Exactly solvable pieces for the spin-1/2 Heisenberg model on the line graph of the prismatic pentagonal lattice, J = (−1/2, 1, 3/4, 2/3, 1)

Spins 1/2 sit on the infinite line graph of the prismatic pentagonal lattice (a site on each of its bonds, with two sites joined if those bonds meet). Its 2D cell has five sites (A, B1, B2, C1, C2), and C1(−1,1) is C1 shifted by (−1,1) cells. Each cell's twelve bonds form five symmetry classes:
class 1, J₁ = −1/2: B1–C1(−1,1), B1–C2(0,1), B2–C1, B2–C2 (making chains)
class 2, J₂ = 1: C1–C2, C1–C2(1,0) (making chains)
class 3, J₃ = 3/4: A–B1, A–B1(−1,0), A–B2, A–B2(−1,0) (making one-dimensional strands)
class 4, J₄ = 2/3: B1–B2 (making dimers)
class 5, J₅ = 1: A–A(1,0) (making chains)
H = Σ J Sᵢ·Sⱼ counts each bond once, with ħ = 1. Bound the ground-state energy per site, e.

Decimal bounds are rounded outwards (lower ones down, upper ones up). Gaps and percentages come from the printed numbers.

Let cₖ be the mean of ⟨S·S⟩ over class k. The classes have 4/5, 2/5, 4/5, 1/5 and 1/5 bonds per site, so e = −(2/5)c₁ + (2/5)c₂ + (3/5)c₃ + (2/15)c₄ + (1/5)c₅. An operator inequality on a small piece, averaged over its symmetry copies, constrains c₁, c₂, c₃, c₄ and c₅ in any state. Minimizing e under such constraints gives a lower bound. A piece's sites are numbered as listed, and a sum of spins shares its letter with its quantum number.

Single bonds allow −3/4 ≤ c₁, c₂, c₃, c₄, c₅ ≤ 1/4, so e ≥ −11/10, with the optimum c = (1/4, −3/4, −3/4, −3/4, −3/4).

Stars.
(a) On the two-arm star {C1, C2, C2(1,0)}, K = S₂+S₃ and T = S₁+K give S₁·K = (1/2)T(T+1) − (1/2)K(K+1) − 3/8, with minimum −1 at (K, T) = (1, 1/2) (next 0 at (0, 1/2), then 1/2 at (1, 3/2)). Its two bonds of class 2 give 2c₂ ≥ −1, which the last optimum's −3/2 violates.
(b) On the three-arm star {B1, A, B2, A(1,0)}, K = S₂+S₃+S₄ and T = S₁+K give S₁·K = (1/2)T(T+1) − (1/2)K(K+1) − 3/8, with minimum −5/4 at (K, T) = (3/2, 1) (next −3/4 at (1/2, 0), then 1/4 at (1/2, 1)). Its bonds 1–2, 1–4 (class 3) and 1–3 (class 4) give 2c₃ + c₄ ≥ −5/4, which the last optimum's −9/4 violates.
(c) On the four-arm star {A, B1, B2, A(1,0), A(−1,0)}, K = S₂+S₃+S₄+S₅ and T = S₁+K give S₁·K = (1/2)T(T+1) − (1/2)K(K+1) − 3/8, with minimum −3/2 at (K, T) = (2, 3/2) (next −1 at (1, 1/2), then 0 at (0, 1/2)). Its bonds 1–2, 1–3 (class 3) and 1–4, 1–5 (class 5) give 2c₃ + 2c₅ ≥ −3/2, which the last optimum's −3 violates.
(d) On the six-arm star {A, B1, B2, A(1,0), A(−1,0), B1(−1,0), B2(−1,0)}, K = S₂+…+S₇ and T = S₁+K give S₁·K = (1/2)T(T+1) − (1/2)K(K+1) − 3/8, with minimum −2 at (K, T) = (3, 5/2) (next −3/2 at (2, 3/2), then −1 at (1, 1/2)). Its bonds 1–2, 1–3, 1–6, 1–7 (class 3) and 1–4, 1–5 (class 5) give 4c₃ + 2c₅ ≥ −2, which the last optimum's −9/2 violates.
By c₁ ≤ 1/4, (a), (b), (c) and (d), e = (2/5)(−c₁) + (1/5)(2c₂) + (2/15)(2c₃ + c₄) + (1/30)(2c₃ + 2c₅) + (1/15)(4c₃ + 2c₅) ≥ −1/10 − 1/5 − 1/6 − 1/20 − 2/15 = −13/20, now at c = (1/4, −1/2, −1/4, −3/4, −1/2).

Simplices.
(e) On the triangle {A, B2, A(1,0)}, T = S₁+S₂+S₃ gives S₁·S₂ + S₁·S₃ + S₂·S₃ = (1/2)T(T+1) − 9/8, with minimum −3/4 at T = 1/2 (next 3/4 at 3/2). Its bonds 1–2, 2–3 (class 3) and 1–3 (class 5) give 2c₃ + c₅ ≥ −3/4, which the last optimum's −1 violates.
(f) The triangle {A, B1, B2} has the levels of (e). Its bonds 1–2, 1–3 (class 3) and 2–3 (class 4) give 2c₃ + c₄ ≥ −3/4, which the last optimum's −5/4 violates.
The new optimum also rests on a piece of an earlier kind.
(g) The two-arm star {A, A(1,0), A(−1,0)} has the levels of (a). Its two bonds of class 5 give 2c₅ ≥ −1, which the last optimum's −1 just meets.
By c₁ ≤ 1/4, (g), (a), (e) and (f), e = (2/5)(−c₁) + (1/60)(2c₅) + (1/5)(2c₂) + (1/6)(2c₃ + c₅) + (2/15)(2c₃ + c₄) ≥ −1/10 − 1/60 − 1/5 − 1/8 − 1/10 = −13/24, now at c = (1/4, −1/2, −1/8, −1/2, −1/2).

Complete multipartite pieces gain nothing, as c = (1/4, −1/2, −1/8, −1/2, −1/2) still satisfies both inequalities kept for these pieces: 2c₃ + c₄ + c₅ ≥ −2, from equal weights on the square {A, B1, B2, A(1,0)} (opposite corners first); and 4c₃ ≥ −2, from equal weights on the square {A, A(1,0), B1, B2} (opposite corners first).

Pieces with weighted inner bonds.
(h) On the triangle {B1, C2(0,1), C1(−1,1)}, K = S₂+S₃ and T = S₁+K give −2S₁·K + S₂·S₃ = −T(T+1) + (3/2)K(K+1), with minimum −3/4 at (K, T) = (0, 1/2) and (1, 3/2) (next 9/4 at (1, 1/2)). Its bonds 1–2, 1–3 (class 1) and 2–3 (class 2), counted with their weights, give −4c₁ + c₂ ≥ −3/4, which the last optimum's −3/2 violates.
(i) On the 5-site piece {A, A(−1,0), B1, B2, A(1,0)}, K = S₃+S₄+S₅, L = S₂+K and T = S₁+L give 3S₁·L + S₃·S₄ + S₃·S₅ + S₄·S₅ = (3/2)T(T+1) − (3/2)L(L+1) + (1/2)K(K+1) − 9/4, with minimum −15/4 at (K, L, T) = (1/2, 1, 1/2) and (3/2, 2, 3/2) (next −9/4 at (3/2, 1, 1/2)). Its bonds 1–3, 1–4, 3–5, 4–5 (class 3), 3–4 (class 4) and 1–2, 1–5 (class 5), counted with their weights, give 8c₃ + c₄ + 6c₅ ≥ −15/4, which the last optimum's −9/2 violates.
(j) On the 7-site piece {A, B1, B2, A(1,0), A(−1,0), B1(−1,0), B2(−1,0)}, K = S₂+S₃+S₄, L = S₅+S₆+S₇, M = K+L and T = S₁+M give 3S₁·M + S₅·S₆ + S₅·S₇ + S₆·S₇ + S₂·S₃ + S₂·S₄ + S₃·S₄ = (3/2)T(T+1) − (3/2)M(M+1) + (1/2)L(L+1) + (1/2)K(K+1) − 27/8, with minimum −9/2 at (K, L, M, T) = (1/2, 1/2, 1, 1/2), (1/2, 3/2, 2, 3/2) and (3/2, 3/2, 3, 5/2) (next −3 at (1/2, 3/2, 1, 1/2) and (3/2, 3/2, 2, 3/2)), up to swapping like groups of sites. Its eight class-3, two class-4 and two class-5 bonds, counted with their weights, give 16c₃ + 2c₄ + 6c₅ ≥ −9/2, which the last optimum's −6 violates.
By (a), (f), (h), (i) and (j), e = (3/20)(2c₂) + (7/90)(2c₃ + c₄) + (1/10)(−4c₁ + c₂) + (1/90)(8c₃ + c₄ + 6c₅) + (1/45)(16c₃ + 2c₄ + 6c₅) ≥ −3/20 − 7/120 − 3/40 − 1/24 − 1/10 = −17/40, now at c = (1/16, −1/2, 0, −3/4, −1/2).

Trial states give upper bounds.
Point the spins in a plane, with A at 0°, B1 at 110°, B2 at 170°, C1 at 240°, C2 at 100°, and turn them by 280° and 80° per cell along the two axes. Then c₁ = (1/4)cos 70°, c₂ = (1/4)cos 140°, c₃ = (1/8)cos 110° + (1/8)cos 170°, c₄ = (1/4)cos 60° and c₅ = (1/4)cos 80°, so e ≤ −0.1849.
Put B1, B2 and C2 down and A and C1 up in every cell. Then 2 of 4, 2 of 2, 4 of 4, 0 of 1 and 0 of 1 bonds are antiparallel, so c = (0, −1/4, −1/4, 1/4, 1/4) and e ≤ −1/6 < −0.1666.
On each antiparallel bond of class 2 or 3, with i up and j down, now apply exp(−2iθ SˣᵢSʸⱼ), and write s = sin θ, u = cos θ. These gates commute, and a partner of spin S shortens a site's mean spin by u^(2S). Summing 2S over a site's partners gives m = 4 (A) and 2 (B1, B2, C1, C2). With g = uᵐ⁻¹, a gated bond's ⟨S·S⟩ is multiplied by gᵢgⱼ + s(gᵢ + gⱼ), and any other's by u^(2S) for each partner that its ends don't share:
  c₁ = 0
  c₂ = −(1/4)u² − (1/2)su
  c₃ = −(1/4)u⁴ − (1/4)su − (1/4)su³
  c₄ = 1/4
  c₅ = (1/4)u⁴
At s = 0.47, c ≈ (0, −0.4022, −0.3363, 0.25, 0.1517) and e ≤ −0.2989.
Or isolate the bonds {A, A(1,0)}, {C1, C2} and {C1(0,1), C2(0,1)} and the bonds {B1, B2} and {B1(0,1), B2(0,1)}, repeated by (2,0) and (1,−1). Rotation-averaged ground states make all other bonds vanish. So e ≤ (−3 × 3/4 − 2 × 1/2)/10 = −13/40 = −0.325.

Each row keeps the pieces above it, except in the last column. Gaps run from the exact fractions above to the −13/40 of the product of pieces, relative to its magnitude.
pieces added | inequalities kept for these pieces (the strongest for each left side) | e ≥ | gap | e ≥ from these and single bonds
single bonds | 10 | −1.1000 | 238% | −1.1000
stars | 22 | −0.6500 | 100% | −0.6500
simplices | 4 | −0.5417 | 67% | −0.6500
complete multipartite pieces | 2 | −0.5417 | 67% | −0.8834
pieces with weighted inner bonds | 98 | −0.4250 | 31% | −0.4527
The last column also rests on:
  4c₃ + 2c₄ ≥ −3/2, from weights 2 (3–4) and 1 (1–3, 1–4, 2–3, 2–4) on the braced square {A, A(1,0), B1, B2}
  3c₁ + 4c₂ ≥ −9/4, from weights 2 (1–2, 1–3, 1–4) and 1 (3–4) on the tailed triangle {C1, C2(1,0), B2, C2}
  for simplices, e = (2/5)(−c₁) + (2/5)c₂ + (1/30)c₄ + (1/5)(2c₃ + c₅) + (1/10)(2c₃ + c₄) ≥ −1/10 − 3/10 − 1/40 − 3/20 − 3/40 = −13/20
  for complete multipartite pieces, e = (2/5)(−c₁) + (2/5)c₂ + (1/15)c₅ + (2/15)(2c₃ + c₄ + c₅) + (1/12)(4c₃) ≥ −1/10 − 3/10 − 1/20 − 4/15 − 1/6 = −53/60
  for pieces with weighted inner bonds, e = (14/95)(−4c₁ + c₂) + (7/180)(4c₃ + 2c₄) + (6/95)(3c₁ + 4c₂) + (1/90)(8c₃ + c₄ + 6c₅) + (1/45)(16c₃ + 2c₄ + 6c₅) ≥ −21/190 − 7/120 − 27/190 − 1/24 − 1/10 = −43/95
Of the inequalities kept in all rows together, 112 aren't printed above, as no bound in the table needs them.

So −0.4250 ≤ e ≤ −0.3250. The product of pieces, with c = (0, −3/8, 0, −3/4, −3/8), leaves slack 1/4 in (a), 0 in (f), 3/8 in (h), 3/4 in (i) and 3/4 in (j). Multiplied by 3/20, 7/90, 1/10, 1/90 and 1/45, that is 37.5%, 0%, 37.5%, 8.3% and 16.7% of the gap of 1/10. With e ≤ −13/40, single bonds and the lettered inequalities force −0.188 ≤ c₁ ≤ 0.146; −0.500 ≤ c₂ ≤ −0.166; −0.407 ≤ c₃ ≤ 0.167; c₅ ≥ −0.500.

Varying J₃ alone also uses:
  8c₃ + 2c₄ ≥ −5/2, from weights 2 (1–2, 1–3, 1–4, 1–5) and 1 (2–3, 4–5) on the bow tie {A, B1, B2, B1(−1,0), B2(−1,0)}
The bound is then a broken line:
J₃ | optimal c | e ≥
0 to 5/6 | (1/16, −1/2, 0, −3/4, −1/2) | −17/40
5/6 to 1 | (1/16, −1/2, −1/4, −1/4, 0) | −31/120 − (1/5)J₃
1 to 2 | (1/16, −1/2, −3/8, 1/4, 1/6) | −19/120 − (3/10)J₃